# A lower bound for every wave function made of electron pairs in fixed orbitals: 4 electrons in 4 orbitals of the anion [CH2-]SC with its S–C3 bond stretched to 3.50 Å

The anion C₂H₅S⁻ (SMILES [CH2-]SC, with its heavy atoms numbered from the left), with its S–C3 bond stretched from 1.87 to 3.50 Å. Bond lengths in Å: C1–S 1.76; C3–H8 1.09. We keep 4 electrons in 4 localized RHF/cc-pVDZ orbitals, and freeze the other 30. Filled in the mean field: 1 = σ(C3–H8), 2 = σ(S–C3). Empty: 3 = σ*(C1–S–C3), 4 = σ*(C3–H8).

H = Σ h_pq E_pq + ½ Σ (pq|rs) (E_pq E_rs − δ_qr E_ps), where E_pq = a†_p↑ a_q↑ + a†_p↓ a_q↓. It is defined by these rounded integrals, in units of 10 millihartree, with h_pq = h_qp and (pq|rs) = (qp|rs) = (rs|pq). Any others are zero.
h11 = −180, h22 = −123, h33 = −59, h44 = −97, h12 = −14, h13 = 2, h14 = −13, h23 = −31, h24 = −6, h34 = −1
(11|11) = 68, (11|22) = 37, (11|33) = 20, (11|44) = 62, (22|22) = 44, (22|33) = 26, (22|44) = 39, (33|33) = 36, (33|44) = 20, (44|44) = 62
(12|12) = 2, (13|13) = 1, (14|14) = 15, (23|23) = 8, (24|24) = 2, (34|34) = 1
(11|12) = 3, (11|13) = −2, (11|14) = −1, (11|23) = 11, (11|24) = 3, (11|34) = 1, (22|12) = 3, (22|14) = 8, (22|23) = 11, (22|24) = 1, (33|12) = 1, (33|13) = 1, (33|14) = 3, (33|23) = −4, (44|12) = 2, (44|13) = −2, (44|23) = 12, (44|24) = 2
(12|13) = 1, (12|14) = 1, (12|23) = 1, (12|24) = 2, (12|34) = 1, (13|24) = 1, (14|23) = 4, (14|34) = −1, (24|34) = 1

Proved bounds are rounded outwards, the gaps between them come from the printed numbers, and a number after “at most” is rounded up. Means, estimates and other approximate numbers below are rounded one at a time, so a list of them can miss its exact total in the last digit, and one that shows as zero may just be small.

Let E be the lowest energy of 4 electrons among states in which each of these orbitals is either empty or doubly occupied (seniority zero). They include perfect pairing, the antisymmetrized geminal power and pair coupled cluster in these orbitals, so a lower bound on E limits the expectation value of H in any of those wave functions.

## Pairs as hard-core bosons

Let b_p = a_p↓ a_p↑ and N_p = b_p†b_p, which is 0 or 1. The b of different orbitals commute, and b_p b_p† = 1 − N_p. On these states
H = Σ_p (2 h_pp + (pp|pp)) N_p + Σ_{p<q} (4 (pp|qq) − 2 K_pq) N_p N_q + Σ_{p<q} K_pq (b_p†b_q + b_q†b_p),
with K_pq = (pq|pq). Count departures from the mean-field state Φ by x_i = 1 − N_i for its filled orbitals and x_a = N_a for its empty ones. Then the first two sums are
D = −350 + 148 x1 + 58 x2 + 84 x3 + 238 x4 + 144 x1x2 − 78 x1x3 − 218 x1x4 − 88 x2x3 − 152 x2x4 + 78 x3x4

## A trial state

Moving a pair from i to a raises D by some Δ. If that were the only excitation, it would have the amplitude −t, with t = K/(Δ/2 + √(Δ²/4 + K²)), and would lower the energy by K t. These are the main ones.

| i → a | K | Δ | t | K t |
| --- | --- | --- | --- | --- |
| 1 → 3 | 1 | 154 | 0.006 | 0.01 |
| 1 → 4 | 15 | 168 | 0.0886 | 1.33 |
| 2 → 3 | 8 | 54 | 0.145 | 1.16 |
| 2 → 4 | 2 | 144 | 0.014 | 0.03 |

Tuning the amplitudes numerically for the lowest energy gives
ψ = exp(−0.09 b4†b1 − 0.14 b3†b2 − 0.01 b4†b2) Φ.
Summing exactly over its 5 configurations gives ⟨x⟩ ≈ (0.008, 0.019, 0.019, 0.008). D has the mean −347.599 and the hops −4.907, both rounded up, so E ≤ −352.50.

## A nearly linear bound on D

The squares will need a positive multiple of each x, so first get rid of most of D's products. They are large, but they are nearly those of the square of the total charge. With y_i = −x_i and y_a = x_a, the sum Σ y is zero, so we may subtract (Σ λ_p y_p)(Σ y). That takes λ_p + λ_q from the coefficient of each y_p y_q, and λ_p from that of x_p, as x² = x. If every y_p y_q had the same coefficient, taking each λ to be half of it would remove them all. In general we tune the λ numerically for the best final bound, together with the bounds on the products that remain. That tuning allows the square of any combination of the b, or of the b†, and not only the simpler squares in the next section. Tuning the λ, with general squares and nothing rounded, reaches a lower bound of about −352.58 (computed, not proved). With
λ = (90, 62, −12, 90),
D = −350 + 58 x1 − 4 x2 + 96 x3 + 148 x4 − 8 x1x2 − 38 x1x4 − 38 x2x3
Drop the positive products. Bound each negative one by its own x, using x_p (1 − x_q) ≥ 0:
−8 x1x2 ≥ −8 x1, −38 x1x4 ≥ −38 x1, −38 x2x3 ≥ −38 x3
That leaves
D ≥ −350 + 12 x1 − 4 x2 + 58 x3 + 148 x4

## Squares that vanish to first order

To first order in its amplitudes, a state like ψ is annihilated by B_i = b_i† + Σ_a t_ia b_a† and by B_a = b_a + Σ_i t_ia b_i. Subtract Σ z_p B_p†B_p from H. That removes the hop between i and a exactly if t_ia = K_ia/(z_i + z_a). The squares of the B also contain z_p x_p + r_p (1 − x_p), where r_p = Σ_q z_q t_pq², which we round up, and the r are what lowers the bound. A hop c between two filled or two empty orbitals becomes a square when |c| (x_p + x_q) is added, so that is taken from the x too. The z should be as large as all this allows. Subtracting μ Σ y trades the filled orbitals' coefficients against the empty ones'. The numerically tuned value μ = 31 leaves room for
z = (42.2, 25.8, 26.7, 116.4)
B1 = b1† + (1/68.9) b3† + (15/158.6) b4†
B2 = b2† + (8/52.5) b3† + (2/142.2) b4†
B3 = b3 + (1/68.9) b1 + (8/52.5) b2
B4 = b4 + (15/158.6) b1 + (2/142.2) b2

The squares' cross terms also change the hops between two filled or two empty orbitals, to c = K_pq − Σ_s z_s t_ps t_qs. The table below adds up their unrounded sizes for each orbital, and rounds up. The c are about
1.79 for 1–2, 0.89 for 3–4

| orbital | coefficient of x, with μ | z | r | sizes of its leftover hops | what is left |
| --- | --- | --- | --- | --- | --- |
| 1 | 43 | 42.2 | 1.047 | 1.79 | 0.057 |
| 2 | 27 | 25.8 | 0.643 | 1.79 | 0.053 |
| 3 | 27 | 26.7 | 0.608 | 0.89 | 0.018 |
| 4 | 117 | 116.4 | 0.383 | 0.89 | 0.093 |

No leftover is negative. Hence E ≥ −350 − 1.047 − 0.643 − 0.608 − 0.383 = −352.681.

The lower bound is at most 0.19 below the upper bound. Evaluating each nonnegative part in ψ shows where that slack lies.

| part | slack |
| --- | --- |
| the squares for the filled orbitals | 0.01 |
| the squares for the empty orbitals | 0.01 |
| the squares for the leftover hops | 0.08 |
| the products that were dropped or bounded | 0.06 |
| the leftover terms in x, and rounding | 0.00 |
| rounding of the total and of the rows above | 0.03 |

## Putting the other hops to work

A hop K between two filled or two empty orbitals was paid for by the plain square of b_p + b_q or its adjoint, which doesn't vanish on ψ. Use the square of B_p + B_q instead. It pays for part of the main hops as well, and should win back up to about K Σ_s (t_ps + t_qs)².

| hop | K | estimated gain |
| --- | --- | --- |
| 1–2 | 2 | 0.08 |
| 3–4 | 1 | 0.04 |

Do this for 1–2 and 3–4. So subtract Σ Z_pq B_p†B_q, where the matrix Z has z on its diagonal and these K off it, and is positive definite. The amplitudes must now solve Σ_j Z_ij t_ja + Σ_b t_ib Z_ba = K_ia, and r_p = Σ t_pq Z_qs t_sp. With μ = 31, take
z = (43.8, 27.4, 27.4, 117.2)
B1 = b1† + 0.0087 b3† + 0.093 b4†
B2 = b2† + 0.1455 b3† + 0.0115 b4†
B3 = b3 + 0.0087 b1 + 0.1455 b2
B4 = b4 + 0.093 b1 + 0.0115 b2

The squares' cross terms also change the hops between two filled or two empty orbitals, to c = K_pq − Z_pq − Σ t_ps Z_su t_uq. The table below adds up their unrounded sizes for each orbital, and rounds up. The c are about
−0.17 for 1–2, −0.11 for 3–4

| orbital | coefficient of x, with μ | z | r | sizes of its leftover hops | what is left |
| --- | --- | --- | --- | --- | --- |
| 1 | 43 | 43.8 | 1.018 | 0.18 | 0.038 |
| 2 | 27 | 27.4 | 0.599 | 0.18 | 0.019 |
| 3 | 27 | 27.4 | 0.589 | 0.11 | 0.079 |
| 4 | 117 | 117.2 | 0.387 | 0.11 | 0.077 |

No leftover is negative. Rounding the amplitudes leaves hops between filled and empty orbitals whose sizes add up to at most 0.017. Hence E ≥ −350 − 1.018 − 0.599 − 0.589 − 0.387 − 0.017 = −352.61.

The lower bound is at most 0.11 below the upper bound. Evaluating each nonnegative part in ψ shows where that slack lies.

| part | slack |
| --- | --- |
| the squares for the filled orbitals | 0.00 |
| the squares for the empty orbitals | 0.00 |
| the squares for the leftover hops | 0.01 |
| the products that were dropped or bounded | 0.06 |
| the leftover terms in x, and rounding | 0.02 |
| rounding of the total and of the rows above | 0.02 |

## Testing a natural-orbital functional

Piris's functional PNOF7 prescribes the means of x_p x_q and b_p†b_q directly, without a wave function. Pair the orbitals as 1–4 and 2–3, and let φ_p = √(⟨x_p⟩(1 − ⟨x_p⟩)). The two orbitals of a pair are excited together, with ⟨b_i†b_a⟩ = −φ_i. Orbitals of different pairs are excited independently, and yet have ⟨b_p†b_q⟩ = −φ_p φ_q. With ⟨x⟩ = 0.009 and 0.023 for the pairs, which is near its minimum, and 0 for any other orbital, its energy is about −352.65. That is below the bound, so no paired state has these means, and some part of the proof must be negative for them.

| part | value for PNOF7 |
| --- | --- |
| the squares for the filled orbitals | −0.08 |
| the squares for the empty orbitals | −0.07 |
| the squares for the leftover hops | 0.02 |
| the products that were dropped or bounded | 0.07 |
| the leftover terms in x, and rounding | 0.02 |

## Is the true ground state paired?

Now allow any state, and let E′ be the lowest energy of all. Diagonalizing numerically gives E′ ≈ −354.356. That is below the lower bound on E, which suggests that the answer is no, but isn't a proof.

H is small enough to diagonalize numerically, so we use the ground state and its energy to choose a short trial state, allowing up to six configurations and 20 determinants in all. For an upper bound, mix these configurations, where |2↑↓0⟩ means a†_1↑ a†_1↓ a†_2↑ a†_3↓ acting on the vacuum, and so on:
φ1 = |2200⟩
φ2 = |0202⟩
φ3 = |2020⟩
φ4 = |2↑↓0⟩ − |2↓↑0⟩
φ5 = |↑↑↓↓⟩ − 2|↑↓↑↓⟩ + |↑↓↓↑⟩ + |↓↑↑↓⟩ − 2|↓↑↓↑⟩ + |↓↓↑↑⟩
The determinant |2200⟩ has the energy −2·180 − 2·123 + 68 + 44 + 4·37 − 2·2 = −350. By the Slater–Condon rules, the lower triangle of ⟨φi|H + 350|φj⟩ is
φ1: 0
φ2: 15, 168
φ3: 8, 0, 54
φ4: 2, 0, −28, 42
φ5: 24, 18, 18, −30, 1260
Take ψ′ = 50 φ1 − 4 φ2 − 11 φ3 − 9 φ4 − φ5. Then ⟨ψ′|H + 350|ψ′⟩ = −10660 and ⟨ψ′|ψ′⟩ = 2811, so E′ ≤ −350 − 10660/2811 ≤ −353.79.

That is below the bound on E, so every paired wave function in these orbitals misses the true energy by at least 1.18.

## Result

So −352.61 ≤ E ≤ −352.50 is proved for this Hamiltonian. The window is 0.11 wide (about 1.1 millihartree), against the 2.5 by which the upper bound lies below the mean-field determinant. Diagonalizing in floating point gives E ≈ −352.51, which isn't part of the proof.

# The same method for 12 electrons in 9 orbitals of oxamide with its O6–C4–N5–H9 dihedral at 0°

Oxamide (C₂H₄N₂O₂, SMILES NC(=O)C(N)=O, with its heavy atoms numbered from the left), with its O6–C4–N5–H9 dihedral at 0°. Bond lengths in Å: C4–N5 1.34; C4–O6 1.21; N5–H10 1.01. We keep 12 electrons in 9 localized RHF/6-31G orbitals, and freeze the other 34. Filled in the mean field: 1 = σ(C4–N5), 2 = sp(O6), 3 = σ(N5–H10), 4 = π(C4–O6), 5 = p(O6), 6 = p(N5). Empty: 7 = π*(N5–C4–O6), 8 = σ*(N5–H10), 9 = σ*(C4–N5). Only h_pp and the Coulomb and exchange integrals are kept, as no others matter below.

H = Σ h_pq E_pq + ½ Σ (pq|rs) (E_pq E_rs − δ_qr E_ps), where E_pq = a†_p↑ a_q↑ + a†_p↓ a_q↓. It is defined by these rounded integrals, in units of 10 millihartree, with h_pq = h_qp and (pq|rs) = (qp|rs) = (rs|pq). Any others are zero.
h11 = −563, h22 = −547, h33 = −478, h44 = −507, h55 = −519, h66 = −462, h77 = −456, h88 = −353, h99 = −443
(11|11) = 80, (11|22) = 26, (11|33) = 49, (11|44) = 34, (11|55) = 30, (11|66) = 56, (11|77) = 48, (11|88) = 44, (11|99) = 71, (22|22) = 87, (22|33) = 18, (22|44) = 61, (22|55) = 70, (22|66) = 22, (22|77) = 44, (22|88) = 17, (22|99) = 30, (33|33) = 77, (33|44) = 21, (33|55) = 20, (33|66) = 53, (33|77) = 32, (33|88) = 68, (33|99) = 47, (44|44) = 60, (44|55) = 59, (44|66) = 27, (44|77) = 49, (44|88) = 20, (44|99) = 37, (55|55) = 73, (55|66) = 25, (55|77) = 44, (55|88) = 19, (55|99) = 34, (66|66) = 59, (66|77) = 38, (66|88) = 48, (66|99) = 53, (77|77) = 53, (77|88) = 29, (77|99) = 50, (88|88) = 67, (88|99) = 43, (99|99) = 69
(13|13) = 2, (14|14) = 1, (16|16) = 6, (17|17) = 2, (18|18) = 2, (19|19) = 17, (24|24) = 8, (25|25) = 11, (27|27) = 4, (29|29) = 1, (36|36) = 5, (37|37) = 1, (38|38) = 17, (39|39) = 2, (45|45) = 3, (46|46) = 1, (47|47) = 14, (49|49) = 1, (57|57) = 1, (59|59) = 2, (67|67) = 7, (68|68) = 2, (69|69) = 3, (78|78) = 1, (79|79) = 3, (89|89) = 2

Let E be the lowest energy of 12 electrons among states in which each of these orbitals is either empty or doubly occupied (seniority zero).

## Pairs as hard-core bosons

On these states
H = Σ_p (2 h_pp + (pp|pp)) N_p + Σ_{p<q} (4 (pp|qq) − 2 K_pq) N_p N_q + Σ_{p<q} K_pq (b_p†b_q + b_q†b_p),
with K_pq = (pq|pq). Count departures from the mean-field state Φ by x_i = 1 − N_i for its filled orbitals and x_a = N_a for its empty ones. Then the first two sums are
D = −3506 + 284 x1 + 257 x2 + 249 x3 + 172 x4 + 177 x5 + 157 x6 + 103 x7 + 183 x8 + 219 x9 + 104 x1x2 + 192 x1x3 + 134 x1x4 + 120 x1x5 + 212 x1x6 − 188 x1x7 − 172 x1x8 − 250 x1x9 + 72 x2x3 + 228 x2x4 + 258 x2x5 + 88 x2x6 − 168 x2x7 − 68 x2x8 − 118 x2x9 + 84 x3x4 + 80 x3x5 + 202 x3x6 − 126 x3x7 − 238 x3x8 − 184 x3x9 + 230 x4x5 + 106 x4x6 − 168 x4x7 − 80 x4x8 − 146 x4x9 + 100 x5x6 − 174 x5x7 − 76 x5x8 − 132 x5x9 − 138 x6x7 − 188 x6x8 − 206 x6x9 + 114 x7x8 + 194 x7x9 + 168 x8x9

## A trial state

Of the 15 excitations with a nonzero K, we keep only the ten with the largest t.

| i → a | K | Δ | t | K t |
| --- | --- | --- | --- | --- |
| 1 → 7 | 2 | 199 | 0.010 | 0.02 |
| 1 → 9 | 17 | 253 | 0.067 | 1.14 |
| 2 → 7 | 4 | 192 | 0.021 | 0.08 |
| 3 → 8 | 17 | 194 | 0.087 | 1.48 |
| 4 → 7 | 14 | 107 | 0.1287 | 1.80 |
| 5 → 7 | 1 | 106 | 0.009 | 0.01 |
| 5 → 9 | 2 | 264 | 0.008 | 0.02 |
| 6 → 7 | 7 | 122 | 0.057 | 0.40 |
| 6 → 8 | 2 | 152 | 0.013 | 0.03 |
| 6 → 9 | 3 | 170 | 0.018 | 0.05 |

Tuning the amplitudes numerically for the lowest energy gives
ψ = exp(−0.01 b7†b1 − 0.07 b9†b1 − 0.02 b7†b2 − 0.09 b8†b3 − 0.13 b7†b4 − 0.01 b9†b5 − 0.05 b7†b6 − 0.01 b8†b6 − 0.01 b9†b6) Φ.
Summing exactly over its 45 configurations gives ⟨x⟩ ≈ (0.005, 0.000, 0.008, 0.017, 0.000, 0.003, 0.020, 0.008, 0.005). D has the mean −3500.9839 and the hops −9.9063, both rounded up, so E ≤ −3510.89.

## A nearly linear bound on D

With y_i = −x_i and y_a = x_a, the sum Σ y is zero, so we may subtract (Σ λ_p y_p)(Σ y). Tuning the λ, with general squares and nothing rounded, reaches a lower bound of about −3511.40 (computed, not proved). With
λ = (117, −1, 67, 17, 13, 89, 59, 63, 129),
D = −3506 + 167 x1 + 258 x2 + 182 x3 + 155 x4 + 164 x5 + 68 x6 + 44 x7 + 120 x8 + 90 x9 − 12 x1x2 + 8 x1x3 − 10 x1x5 + 6 x1x6 − 12 x1x7 + 8 x1x8 − 4 x1x9 + 6 x2x3 + 212 x2x4 + 246 x2x5 − 110 x2x7 − 6 x2x8 + 10 x2x9 + 46 x3x6 − 108 x3x8 + 12 x3x9 + 200 x4x5 − 92 x4x7 − 2 x5x6 − 102 x5x7 + 10 x5x9 + 10 x6x7 − 36 x6x8 + 12 x6x9 − 8 x7x8 + 6 x7x9 − 24 x8x9
Keep each positive product k_ia x_i x_a whose filled and empty orbitals are joined by a hop, and drop the other positive products. Bound each negative one by its own x, using x_p (1 − x_q) ≥ 0:
−12 x1x2 ≥ −12 x2, −10 x1x5 ≥ −10 x5, −12 x1x7 ≥ −12 x1, −4 x1x9 ≥ −4 x1, −110 x2x7 ≥ −110 x2, −6 x2x8 ≥ −6 x2, −108 x3x8 ≥ −108 x3, −92 x4x7 ≥ −92 x4, −2 x5x6 ≥ −2 x5, −102 x5x7 ≥ −102 x5, −36 x6x8 ≥ −36 x6, −8 x7x8 ≥ −8 x8, −24 x8x9 ≥ −24 x9
That leaves
D ≥ −3506 + 151 x1 + 130 x2 + 74 x3 + 63 x4 + 50 x5 + 32 x6 + 44 x7 + 112 x8 + 66 x9 + 8 x1x8 + 10 x2x9 + 12 x3x9 + 10 x5x9 + 10 x6x7 + 12 x6x9

## Squares that vanish to first order

Subtract Σ z_p B_p†B_p from H. Subtract the square of b_i†b_a + t_ia too, with the weight k_ia, which uses up a kept product and costs k_ia t_ia². That removes the hop between i and a exactly if t_ia = K_ia/(z_i + z_a + k_ia). The numerically tuned value μ = 11 leaves room for
z = (153.6, 121.9, 79.1, 62.3, 46.8, 31.9, 31.2, 99, 51.6)
B1 = b1† + (2/184.8) b7† + (2/260.6) b8† + (17/205.2) b9†
B2 = b2† + (4/153.1) b7† + (1/183.5) b9†
B3 = b3† + (1/110.3) b7† + (17/178.1) b8† + (2/142.7) b9†
B4 = b4† + (14/93.5) b7† + (1/113.9) b9†
B5 = b5† + (1/78) b7† + (2/108.4) b9†
B6 = b6† + (7/73.1) b7† + (2/130.9) b8† + (3/95.5) b9†
B7 = b7 + (2/184.8) b1 + (4/153.1) b2 + (1/110.3) b3 + (14/93.5) b4 + (1/78) b5 + (7/73.1) b6
B8 = b8 + (2/260.6) b1 + (17/178.1) b3 + (2/130.9) b6
B9 = b9 + (17/205.2) b1 + (1/183.5) b2 + (2/142.7) b3 + (1/113.9) b4 + (2/108.4) b5 + (3/95.5) b6

The squares' cross terms also change the hops between two filled or two empty orbitals, to c = K_pq − Σ_s z_s t_ps t_qs. The table below adds up their unrounded sizes for each orbital, and rounds up. The c are about
−0.03 for 1–2, 1.86 for 1–3, 0.91 for 1–4, −0.08 for 1–5, 5.82 for 1–6, −0.01 for 2–3, 7.88 for 2–4, 10.98 for 2–5, −0.09 for 2–6, −0.05 for 3–4, −0.02 for 3–5, 4.81 for 3–6, 2.93 for 4–5, 0.54 for 4–6, −0.07 for 5–6, 0.87 for 7–8, 2.65 for 7–9, 1.78 for 8–9

| orbital | coefficient of x, with μ | z | r | sizes of its leftover hops | what is left |
| --- | --- | --- | --- | --- | --- |
| 1 | 162 | 153.6 | 0.364 | 8.72 | 0.044 |
| 2 | 141 | 121.9 | 0.023 | 19 | 0.123 |
| 3 | 85 | 79.1 | 0.915 | 6.75 | 0.065 |
| 4 | 74 | 62.3 | 0.704 | 12.31 | 0.094 |
| 5 | 61 | 46.8 | 0.023 | 14.09 | 0.133 |
| 6 | 43 | 31.9 | 0.361 | 11.33 | 0.131 |
| 7 | 33 | 31.2 | 1.805 | 3.52 | 0.085 |
| 8 | 101 | 99 | 0.738 | 2.66 | 0.078 |
| 9 | 55 | 51.6 | 1.126 | 4.43 | 0.096 |

No leftover is negative. The terms k t² add up to at most 0.111. Hence E ≥ −3506 − 0.364 − 0.023 − 0.915 − 0.704 − 0.023 − 0.361 − 1.805 − 0.738 − 1.126 − 0.111 = −3512.17.

The lower bound is at most 1.28 below the upper bound.

| part | slack |
| --- | --- |
| the squares for the filled orbitals | 0.19 |
| the squares for the empty orbitals | 0.16 |
| the squares for the leftover hops | 0.53 |
| the squares of the b_i†b_a + t | 0.03 |
| the products that were dropped or bounded | 0.35 |
| the leftover terms in x, and rounding | 0.01 |
| rounding of the total and of the rows above | 0.01 |

## Putting the other hops to work

A hop K between two filled or two empty orbitals was paid for by the plain square of b_p + b_q or its adjoint, which doesn't vanish on ψ. Use the square of B_p + B_q instead.

| hop | K | estimated gain |
| --- | --- | --- |
| 1–3 | 2 | 0.04 |
| 1–4 | 1 | 0.03 |
| 1–6 | 6 | 0.15 |
| 2–4 | 8 | 0.25 |
| 2–5 | 11 | 0.02 |
| 3–6 | 5 | 0.13 |
| 4–5 | 3 | 0.08 |
| 4–6 | 1 | 0.06 |
| 7–8 | 1 | 0.05 |
| 7–9 | 3 | 0.16 |
| 8–9 | 2 | 0.05 |

Do this for 1–3, 1–4, 1–6, 2–4, 2–5, 3–6, 4–5, 4–6, 7–8, 7–9 and 8–9. So subtract Σ Z_pq B_p†B_q, where the matrix Z has z on its diagonal and these K off it, and is positive definite. The amplitudes must now solve Σ_j Z_ij t_ja + Σ_b t_ib Z_ba + k_ia t_ia = K_ia, and r_p = Σ t_pq Z_qs t_sp. With μ = 7, take
z = (157.8, 136.7, 81.5, 69.9, 56.8, 38.4, 38, 105.3, 59.5)
B1 = b1† + 0.0059 b7† + 0.0059 b8† + 0.0774 b9†
B2 = b2† + 0.0167 b7† − 0.0001 b8† + 0.0037 b9†
B3 = b3† + 0.004 b7† + 0.0906 b8† + 0.0101 b9†
B4 = b4† + 0.1275 b7† − 0.0009 b8† + 0.0034 b9†
B5 = b5† + 0.0041 b7† − 0.0002 b8† + 0.0153 b9†
B6 = b6† + 0.0781 b7† + 0.0097 b8† + 0.0203 b9†
B7 = b7 + 0.0059 b1 + 0.0167 b2 + 0.004 b3 + 0.1275 b4 + 0.0041 b5 + 0.0781 b6
B8 = b8 + 0.0059 b1 − 0.0001 b2 + 0.0906 b3 − 0.0009 b4 − 0.0002 b5 + 0.0097 b6
B9 = b9 + 0.0774 b1 + 0.0037 b2 + 0.0101 b3 + 0.0034 b4 + 0.0153 b5 + 0.0203 b6

The squares' cross terms also change the hops between two filled or two empty orbitals, to c = K_pq − Z_pq − Σ t_ps Z_su t_uq. The table below adds up their unrounded sizes for each orbital, and rounds up. The c are about
−0.02 for 1–2, −0.12 for 1–3, −0.07 for 1–4, −0.07 for 1–5, −0.14 for 1–6, −0.01 for 2–3, −0.08 for 2–4, −0.01 for 2–5, −0.06 for 2–6, −0.03 for 3–4, −0.01 for 3–5, −0.13 for 3–6, −0.03 for 4–5, −0.39 for 4–6, −0.03 for 5–6, −0.10 for 7–8, −0.25 for 7–9, −0.18 for 8–9

| orbital | coefficient of x, with μ | z | r | sizes of its leftover hops | what is left |
| --- | --- | --- | --- | --- | --- |
| 1 | 158 | 157.8 | 0.367 | 0.43 | 0.137 |
| 2 | 137 | 136.7 | 0.012 | 0.18 | 0.132 |
| 3 | 81 | 81.5 | 0.876 | 0.3 | 0.076 |
| 4 | 70 | 69.9 | 0.621 | 0.61 | 0.111 |
| 5 | 57 | 56.8 | 0.015 | 0.16 | 0.055 |
| 6 | 39 | 38.4 | 0.279 | 0.75 | 0.129 |
| 7 | 37 | 38 | 1.486 | 0.35 | 0.136 |
| 8 | 105 | 105.3 | 0.69 | 0.28 | 0.11 |
| 9 | 59 | 59.5 | 1.012 | 0.43 | 0.082 |

No leftover is negative. Rounding the amplitudes leaves hops between filled and empty orbitals whose sizes add up to at most 0.08. The terms k t² add up to at most 0.07. Hence E ≥ −3506 − 0.367 − 0.012 − 0.876 − 0.621 − 0.015 − 0.279 − 1.486 − 0.69 − 1.012 − 0.08 − 0.07 = −3511.508.

The lower bound is at most 0.62 below the upper bound.

| part | slack |
| --- | --- |
| the squares for the filled orbitals | 0.07 |
| the squares for the empty orbitals | 0.07 |
| the squares for the leftover hops | 0.02 |
| the squares of the b_i†b_a + t | 0.01 |
| the products that were dropped or bounded | 0.35 |
| the leftover terms in x, and rounding | 0.09 |
| rounding of the total and of the rows above | 0.01 |

## Testing a natural-orbital functional

Piris's functional PNOF7 prescribes the means of x_p x_q and b_p†b_q directly, without a wave function. Pair the orbitals as 1–9, 3–8 and 4–7, and let φ_p = √(⟨x_p⟩(1 − ⟨x_p⟩)). With ⟨x⟩ = 0.005, 0.008 and 0.018 for the pairs, which is near its minimum, and 0 for any other orbital, its energy is about −3510.69. That is above the proved bound, so this test doesn't rule these means out.

## Result

So, rounding outwards, −3511.51 ≤ E ≤ −3510.89 is proved for this Hamiltonian. The window is 0.62 wide (about 6.2 millihartree), against the 4.89 by which the upper bound lies below the mean-field determinant. Diagonalizing in floating point gives E ≈ −3510.94, which isn't part of the proof.